Barta and Temple with polynomials for a Coulomb potential in a disc

(a) A particle in the unit disc, with ψ = 0 on the boundary, has H = −∇² + V with V = −2/r (ħ²/2m = 1). E₀ is its lowest energy with angular momentum ℓ = 1. Enclose E₀.
(b) As in (a), with V = −4/r.
(c) As in (a), with V = −6/r.

Bounds are rounded outwards (lower ones down, upper ones up), the second level without V is rounded down, and energy variances are rounded up. Gaps and percentages come from the rounded numbers as printed.

(a) Writing ψ = re^(iθ)f(r) makes f a radial function in 4 dimensions, with ∇²f = f″ + 3f′/r and weight r³.

If f > 0 inside, Barta's inequality gives E₀ ≥ inf U, where U = Hf/f.

For f = (1 − r)(1 − r/2) = 1 − 3r/2 + r²/2, Hf = 5/(2r) − 1 − r, and
  r(2 − r)(1 − r)(U − 9) = 5 − 20r + 25r² − 9r³ = 9(r − 2/3)²(1 − r) + 4(r − 1/2)² ≥ 0
so E₀ ≥ 9.

For f = (1 − r)(1 − r/4 − r²/4) = 1 − 5r/4 + r³/4, Hf = 7/(4r) + 5/2 − 15r/4 − r²/2, and
  r(4 − r − r²)(U − 39/4) = 7 − 22r + 47r²/4 + 39r³/4 = (r − 1/2)²(1231/160 + 39r/4) + (2209/160)(r − 57/94)² ≥ 0
so E₀ ≥ 39/4 = 9.75.

Without V the second level of this sector is j² > 49, with j the second zero of the Bessel function of order 1. As for hydrogen, −(1/10)∇² − 2/r ≥ −(2/3)²/(1/10) = −40/9, which leaves 9/10 of the kinetic energy. So H's second level is E₁ ≥ 441/10 − 40/9 > 39 = ρ. If E₁ ≥ ρ, then (H − E₀)(H − ρ) ≥ 0, so a state of mean energy η < ρ and variance σ² gives Temple's bounds η − σ²/(ρ − η) ≤ E₀ ≤ η.

For f = 1 − 4r/5 − 4r²/5 + 3r³/5, (H − 10)f = 2/(5r) − 2 + 3r/5 + 34r²/5 − 6r³. Averaging over the normalized measure, ⟨rⁿ⟩ = 4/(n + 4). Then
  ‖f‖² = ⟨1 − 8r/5 − 24r²/25 + 62r³/25 − 8r⁴/25 − 24r⁵/25 + 9r⁶/25⟩ = 1 − 32/25 − 16/25 + 248/175 − 4/25 − 32/75 + 18/125 = 143/2625
  (f, (H − 10)f) = ⟨2/(5r) − 58/25 + 47r/25 + 204r²/25 − 328r³/25 − 7r⁴/25 + 222r⁵/25 − 18r⁶/5⟩ = 8/15 − 58/25 + 188/125 + 136/25 − 1312/175 − 7/50 + 296/75 − 36/25 = 47/1750
  ‖(H − 10)f‖² = ⟨4/(25r²) − 8/(5r) + 112/25 + 76r/25 − 791r²/25 + 804r³/25 + 976r⁴/25 − 408r⁵/5 + 36r⁶⟩ = 8/25 − 32/15 + 112/25 + 304/125 − 1582/75 + 3216/175 + 488/25 − 544/15 + 72/5 = 94/2625
so η = 10 + (47/1750)/(143/2625) = 3001/286 and σ² = (94/2625)/(143/2625) − (141/286)² < 0.415. Thus E₀ ≥ 3001/286 − 0.415/(39 − 3001/286) > 10.4784.

So 10.4784 ≤ E₀ ≤ 10.4931, a gap of 0.099% of the kinetic energy (14.8). Numerically (uncertified) E₀ ≈ 10.48558. On the same scale the lower bounds 9.0000, 9.7500 and 10.4784 miss it by 10%, 5.0% and 0.049%, and the upper by 0.051%.

(b) For f = (1 − r)(1 − 3r/5) = 1 − 8r/5 + 3r²/5, Hf = 4/(5r) + 8/5 − 12r/5, and
  r(5 − 3r)(U − 17/3) = 4 − 49r/3 + 17r² = 17(r − 49/102)² + 47/612 ≥ 0
so E₀ ≥ 17/3 > 5.6666.

As for hydrogen, −(1/5)∇² − 4/r ≥ −(4/3)²/(1/5) = −80/9, which leaves 4/5 of the kinetic energy. So H's second level is E₁ ≥ 196/5 − 80/9 > 30 = ρ.

For f = 1 − 8r/5 + 3r²/5, (H − 6)f = 4/(5r) − 22/5 + 36r/5 − 18r²/5. Averaging over the normalized measure, ⟨rⁿ⟩ = 4/(n + 4). Then
  ‖f‖² = ⟨1 − 16r/5 + 94r²/25 − 48r³/25 + 9r⁴/25⟩ = 1 − 64/25 + 188/75 − 192/175 + 9/50 = 31/1050
  (f, (H − 6)f) = ⟨4/(5r) − 142/25 + 368r/25 − 444r²/25 + 252r³/25 − 54r⁴/25⟩ = 16/15 − 142/25 + 1472/125 − 296/25 + 144/25 − 27/25 = 1/375
  ‖(H − 6)f‖² = ⟨16/(25r²) − 176/(25r) + 772/25 − 1728r/25 + 2088r²/25 − 1296r³/25 + 324r⁴/25⟩ = 32/25 − 704/75 + 772/25 − 6912/125 + 1392/25 − 5184/175 + 162/25 = 38/2625
so η = 6 + (1/375)/(31/1050) = 944/155 and σ² = (38/2625)/(31/1050) − (14/155)² < 0.483. Thus E₀ ≥ 944/155 − 0.483/(30 − 944/155) > 6.0701.

So 6.0701 ≤ E₀ ≤ 6.0904, a gap of 0.13% of the kinetic energy (15.1). Numerically (uncertified) E₀ ≈ 6.08626. On the same scale the lower bounds 5.6666 and 6.0701 miss it by 2.8% and 0.11%, and the upper by 0.027%.

(c) For f = (1 − r)(1 − r + 3r²/10) = 1 − 2r + 13r²/10 − 3r³/10, Hf = 8/5 − 33r/10 + 9r²/5, and
  (1 − r)(10 − 10r + 3r²)(U − 32/25) = 16/5 − 37r/5 + 34r²/25 + 96r³/25 = (r − 2/3)²(71/200 + 96r/25) + (49/8)(r − 74/105)² ≥ 0
so E₀ ≥ 32/25 = 1.28.

As for hydrogen, −(1/3)∇² − 6/r ≥ −2²/(1/3) = −12, which leaves 2/3 of the kinetic energy. So H's second level is E₁ ≥ 98/3 − 12 > 20 = ρ.

For f = 1 − 39r/20 + 6r²/5 − r³/4, (H − 1)f = −3/(20r) + 11/10 − 3r/2 + 3r²/10 + r³/4. Averaging over the normalized measure, ⟨rⁿ⟩ = 4/(n + 4). Then
  ‖f‖² = ⟨1 − 39r/10 + 2481r²/400 − 259r³/50 + 483r⁴/200 − 3r⁵/5 + r⁶/16⟩ = 1 − 78/25 + 827/200 − 74/25 + 483/400 − 4/15 + 1/40 = 1/48
  (f, (H − 1)f) = ⟨−3/(20r) + 557/400 − 153r/40 + 1833r²/400 − 241r³/100 + 99r⁴/400 + 9r⁵/40 − r⁶/16⟩ = −1/5 + 557/400 − 153/50 + 611/200 − 241/175 + 99/800 + 1/10 − 1/40 = 51/5600
  ‖(H − 1)f‖² = ⟨9/(400r²) − 33/(100r) + 83/50 − 339r/100 + 567r²/200 − 7r³/20 − 33r⁴/50 + 3r⁵/20 + r⁶/16⟩ = 9/200 − 11/25 + 83/50 − 339/125 + 189/100 − 1/5 − 33/100 + 1/15 + 1/40 = 7/1500
so η = 1 + (51/5600)/(1/48) = 503/350 and σ² = (7/1500)/(1/48) − (153/350)² < 0.033. Thus E₀ ≥ 503/350 − 0.033/(20 − 503/350) > 1.43536.

So 1.43536 ≤ E₀ ≤ 1.43715, a gap of 0.011% of the kinetic energy (15.8). Numerically (uncertified) E₀ ≈ 1.436709. On the same scale the lower bounds 1.28000 and 1.43536 miss it by 0.99% and 0.0085%, and the upper by 0.0028%.